The vorticity at which a superconducting disc nucleates in a uniform field

The linearized Ginzburg–Landau operator H = (−i∇ − A)² acts on the continuum disc r < 1, with ∂ψ/∂r = 0 at r = 1. The field is B = 8, plus a line of 0.25 flux quanta at the centre, where ψ vanishes, so A_φ = 0.25/r + 4r. Which angular factor e^(imφ) has the lowest level E, and what is E?

Bounds are rounded outwards (lower ones down, upper ones up). Gaps come from the printed numbers.

The enclosed flux is Φ = 0.25 + 4r² quanta, and sector m has the potential (m − Φ)²/r². Since 0.25 ≤ Φ ≤ 4.25, any m < 0 or m > 5 has a higher potential everywhere than the nearer of those two, and can't be lowest. Put x = r² and write the radial function as r^|m − 0.25| f(x). For f > 0 obeying the boundary conditions, a sector's lowest level lies within the range of Hf/f (Barta). When its numerator and denominator are expanded in x^j(1 − x)^(n − j), with n the larger degree, Hf/f is a weighted mean of the ratios of their coefficients. Numerical solutions suggest separating the sectors at 4.1.

m = 2: Hf = −4x f″ − 11f′ − (14 − 16x)f, with f′(1) = −(7/8)f(1).
  f = 30 − 48x + 42x² − 22x³ + 7x⁴ − x⁵, f′ = −48 + 84x − 66x² + 28x³ − 5x⁴,
  Hf/f = (108 − 108x − 102x² + 336x³ − 315x⁴ + 126x⁵ − 16x⁶)/(30 − 48x + 42x² − 22x³ + 7x⁴ − x⁵).
The ratios are 108/30 ≈ 3.600, 540/132 ≈ 4.091, 978/252 ≈ 3.881, 1008/266 ≈ 3.789, 621/163 ≈ 3.810, 204/55 ≈ 3.709, 29/8 ≈ 3.625, all below 4.1.

m = 0: Hf = −4x f″ − 5f′ + (2 + 16x)f, with f′(1) = −(1/8)f(1).
  f = 11 − 5x + 2x², f′ = −5 + 4x,
  Hf/f = (47 + 130x − 76x² + 32x³)/(11 − 5x + 2x²).
The ratios are 47/11 ≈ 4.27, 271/28 ≈ 9.68, 325/25 ≈ 13.00, 133/8 ≈ 16.63, all above 4.1.

m = 1: Hf = −4x f″ − 7f′ − (6 − 16x)f, with f′(1) = −(3/8)f(1).
  f = 23 − 34x + 29x² − 13x³ + 3x⁴, f′ = −34 + 58x − 39x² + 12x³,
  Hf/f = (100 − 66x − 133x² + 314x³ − 226x⁴ + 48x⁵)/(23 − 34x + 29x² − 13x³ + 3x⁴).
The ratios are 100/23 ≈ 4.35, 434/81 ≈ 5.36, 603/123 ≈ 4.90, 519/100 ≈ 5.19, 239/43 ≈ 5.56, 37/8 ≈ 4.63, all above 4.1.

m = 3: Hf = −4x f″ − 15f′ − (22 − 16x)f, with f′(1) = −(11/8)f(1).
  f = 80 − 140x + 127x² − 72x³ + 25x⁴ − 4x⁵, f′ = −140 + 254x − 216x² + 100x³ − 20x⁴,
  Hf/f = (340 − 466x − 66x² + 916x³ − 1082x⁴ + 488x⁵ − 64x⁶)/(80 − 140x + 127x² − 72x³ + 25x⁴ − 4x⁵).
The ratios are 340/80 ≈ 4.25, 1574/340 ≈ 4.63, 2704/627 ≈ 4.31, 2792/636 ≈ 4.39, 1710/371 ≈ 4.61, 518/118 ≈ 4.39, 66/16 ≈ 4.13, all above 4.1.

m = 4: Hf = −4x f″ − 19f′ − (30 − 16x)f, with f′(1) = −(15/8)f(1).
  f = 53 − 98x + 83x² − 37x³ + 7x⁴, f′ = −98 + 166x − 111x² + 28x³,
  Hf/f = (272 − 30x − 1061x² + 1570x³ − 802x⁴ + 112x⁵)/(53 − 98x + 83x² − 37x³ + 7x⁴).
The ratios are 272/53 ≈ 5.13, 1330/167 ≈ 7.96, 1539/221 ≈ 6.96, 927/154 ≈ 6.02, 395/55 ≈ 7.18, 61/8 ≈ 7.63, all above 4.1.

m = 5: Hf = −4x f″ − 23f′ − (38 − 16x)f, with f′(1) = −(19/8)f(1).
  f = 67 − 126x + 101x² − 41x³ + 7x⁴, f′ = −126 + 202x − 123x² + 28x³,
  Hf/f = (352 + 406x − 2041x² + 2194x³ − 922x⁴ + 112x⁵)/(67 − 126x + 101x² − 41x³ + 7x⁴).
The ratios are 352/67 ≈ 5.25, 2166/209 ≈ 10.36, 3103/267 ≈ 11.62, 2027/176 ≈ 11.52, 727/59 ≈ 12.32, 101/8 ≈ 12.63, all above 4.1.

So the ground state has m = 2. Polynomials fitted to flatten Hf/f about the numerical energies, checked exactly, for it and for m = 3, which lies about 0.594 higher:
degree | E ≥ | E ≤ | m = 3 level ≥ | ≤ | E's gap/splitting | seconds
3 | 2.8 | 4.6 | 2.9 | 5.6 | 3.0 | 0.01
4 | 3.65 | 3.91 | 4.19 | 4.56 | 0.44 | 0.01
6 | 3.7869 | 3.7895 | 4.3804 | 4.3841 | 0.0044 | 0.01
8 | 3.788239 | 3.788253 | 4.382275 | 4.382295 | 2.4e-5 | 0.02
11 | 3.7882460813 | 3.7882460834 | 4.3822850834 | 4.3822850863 | 3.5e-9 | 0.04

The candidate sectors' lowest levels are about 10.035 (m = 0), 4.987 (m = 1), 3.788 (m = 2), 4.382 (m = 3), 7.014 (m = 4) and 11.757 (m = 5). The commutator bound H ≥ B would claim 8, which is false here: it omits a boundary term.

The lowest sector as B is scaled, with the flux line fixed:
factor | m | lower | upper
0.3 | 1 | 1.3391 | 1.3392
0.55 | 1 | 1.7903 | 1.7904
0.85 | 2 | 3.1498 | 3.1499
1 | 2 | 3.7882 | 3.7883
1.1 | 2 | 4.4125 | 4.4126